Bounds on ground-state correlations in the spinless t–V model on the comb at n = 1/2

Spinless fermions move on an infinite one-dimensional lattice with sites A and B in each cell. Each cell's bonds, with the far end's cell offset in brackets, are of two types:
  α (backbone): A–A(1), with t = 1
  β (teeth): A–B, with t = 1.5
Coordination numbers are 3 for A, and 1 for B.

  H = Σ_bonds [−t T_ij + V q_i q_j],

with T_ij = c†_i c_j + h.c. and q_i = n_i − ½. Here V = 4. There are n = 1/2 fermions per site, or 1 per cell, and e is the ground-state energy per site. What can be proved about ⟨q(A0) q(A1)⟩ and ⟨T(A0,A1)⟩ and about other local means, in any ground state averaged over the translations and point symmetries of H? Sites are named by position, so B1 is site B of cell 1.

Bounds and proved ranges are rounded outwards (lower ends down, upper ends up), and a tiny safety margin can shift even round values. Percentages and ratios come from the printed numbers.

Averaging also over the particle–hole symmetry changes none of the means bounded here. The state's expectation values (moments) have the given density, and obey four more kinds of constraint. Minimizing and maximizing a mean over all symmetric moments that do so is a semidefinite program, whose dual certifies the range.

Positivity: ⟨O†O⟩ ≥ 0 for every O on one bond, and for all linear combinations of the following. Operators are taken from windows: those of radius 0 to 15, counted in bonds, around the sites A0 B0 A1 B1 A2 B2 A3 B3 hold 8, 10, 14, 18, …, 62 and 66 sites. The largest supplies c_i. That of radius 6 supplies n_i; c†_i c_j; c_i c_j; q_i c_j. Here a pair i, j is a bond. Adjoints are included. Positivity is also imposed for all O on the sites A0 B0 A1 B1 A2 B2. These involve 468 moments and give e ≥ −1.38738.

Energy: a ground state lies below every trial state. Uncorrelated sites, filled at random, have energy 0. A Hartree–Fock state in a doubled cell (densities that differ by up to 0.67 on equivalent sites) gives e ≤ −1.32891. A matrix-product state of bond dimension 16 gives e ≤ −1.38279. So the moments' energy is held below −1.38279.

Stationarity: ⟨[H, O]⟩ = 0 for every number-conserving O. A search among O of low degree gave 15 independent equations with no new moments, raising the bound to −1.38705. An example follows.
O = q_k c†_i c_j − h.c., with i = A2, j = A1, k = B2, gives after merging equivalent terms
  2⟨q(A1) q(B1)⟩ + ⟨T(A1,A2)⟩ − 2⟨q(A1) q(B2)⟩ − 1.5⟨q(A1) T(B1,A2)⟩ + 1.5⟨q(B1) T(A1,B2)⟩ + ⟨q(B2) T(A0,A2)⟩ − ⟨q(B2) T(A1,A3)⟩ − 4⟨q(B1) q(B2) T(A1,A2)⟩ − 4⟨q(A0) q(B2) T(A1,A2)⟩ + 4⟨q(A1) q(B2) T(A2,A3)⟩ = 0.
From the best trial state's unrounded means these terms are about −0.47, 0.18, −0.17, 0.09, 0.09, 0.01, 0.0009, 0.18, 0.05 and 0.04, which cancel to two decimals. Without stationarity, the moments found at the lowest and highest ⟨q(A0) q(A1)⟩ make it −0.01 and 0.02.

Stability: the state is a ground state of H − μN for some chemical potential μ, so ⟨O†[H − μN, O]⟩ ≥ 0. This is imposed for linear combinations of one-site operators from the window of radius 6. Particle–hole symmetry allows μ = 0, so they may add or remove particles. For Hermitian O it is the sum rule ⟨[O, [H, O]]⟩ ≥ 0:
  O = q(A0) gives 1.5⟨T(A0,B0)⟩ + 2⟨T(A0,A1)⟩ ≥ 0.

The table has the proved ranges as constraints are added, and then as some are weakened again.
constraints | ⟨q(A0) q(A1)⟩ | ⟨T(A0,A1)⟩ | seconds
single bonds and energy | −0.2500 to 0.0391 | −0.7345 to 1.0000 | <0.1
positivity and energy | −0.1264 to −0.0772 | 0.1322 to 0.2460 | 3
+ stationarity | −0.1129 to −0.0839 | 0.1750 to 0.1942 | 3
+ stability | −0.1129 to −0.0839 | 0.1750 to 0.1942 | 3
all four, with the mean-field ceiling −1.32891 | −0.1563 to −0.0511 | 0.1272 to 0.2501 | 3
no energy ceiling | −0.2387 to 0.0044 | −0.0001 to 0.5340 | 3
no energy ceiling and no stability | −0.2455 to 0.2500 | −0.6133 to 0.6291 | 2
For ⟨q(A0) q(A1)⟩, stationarity narrows the range by 41%. With no ceiling it is 8.4 times as wide, and there stability cuts 51% of the range. For ⟨T(A0,A1)⟩, stationarity narrows the range by 83%. With no ceiling it is 28 times as wide, and there stability cuts 57% of the range.

With all constraints, the proved ranges are these, beside uncertified values.
mean | bonds apart | proved range | best trial state | mean field
⟨T(A0,A1)⟩ | 1 | 0.1750 to 0.1942 | 0.1829 | 0.1864
⟨T(A0,B0)⟩ | 1 | 0.785 to 0.867 | 0.848 | 0.722
⟨T(A0,B2)⟩ | 3 | −0.048 to 0.013 | −0.017 | −0.014
⟨T(B0,B1)⟩ | 3 | −0.198 to −0.130 | −0.176 | −0.104
⟨T(A0,A3)⟩ | 3 | −0.048 to 0.040 | −0.003 | −0.003
⟨q(A0) q(A1)⟩ | 1 | −0.1129 to −0.0839 | −0.0910 | −0.1100
⟨q(A0) q(B0)⟩ | 1 | −0.2382 to −0.2337 | −0.2368 | −0.2373
⟨q(A0) q(B1)⟩ | 2 | 0.077 to 0.109 | 0.085 | 0.107
⟨q(A0) q(A2)⟩ | 2 | 0.029 to 0.088 | 0.043 | 0.101
⟨q(A0) q(B2)⟩ | 3 | −0.091 to −0.030 | −0.044 | −0.107
⟨q(B0) q(B1)⟩ | 3 | −0.117 to −0.083 | −0.092 | −0.116
⟨q(A0) q(A3)⟩ | 3 | −0.075 to 0.003 | −0.024 | −0.101
⟨q(A0) q(B3)⟩ | 4 | −0.002 to 0.079 | 0.025 | 0.107
⟨q(B0) q(B2)⟩ | 4 | 0.028 to 0.096 | 0.046 | 0.113
⟨q(A0) q(A4)⟩ | 4 | −0.017 to 0.069 | 0.014 | 0.101

The ranges prove, for instance, ⟨T(A0,B0)⟩ > ⟨T(A0,A1)⟩, ⟨q(A0) q(A1)⟩ > ⟨q(A0) q(B0)⟩ and ⟨q(A0) q(A3)⟩ > ⟨q(B0) q(B1)⟩. They exclude the mean-field value of 8 of these means. The energy itself is known to 0.31% of the 1.38279 gained over the uncorrelated sites: −1.38705 ≤ e ≤ −1.38279.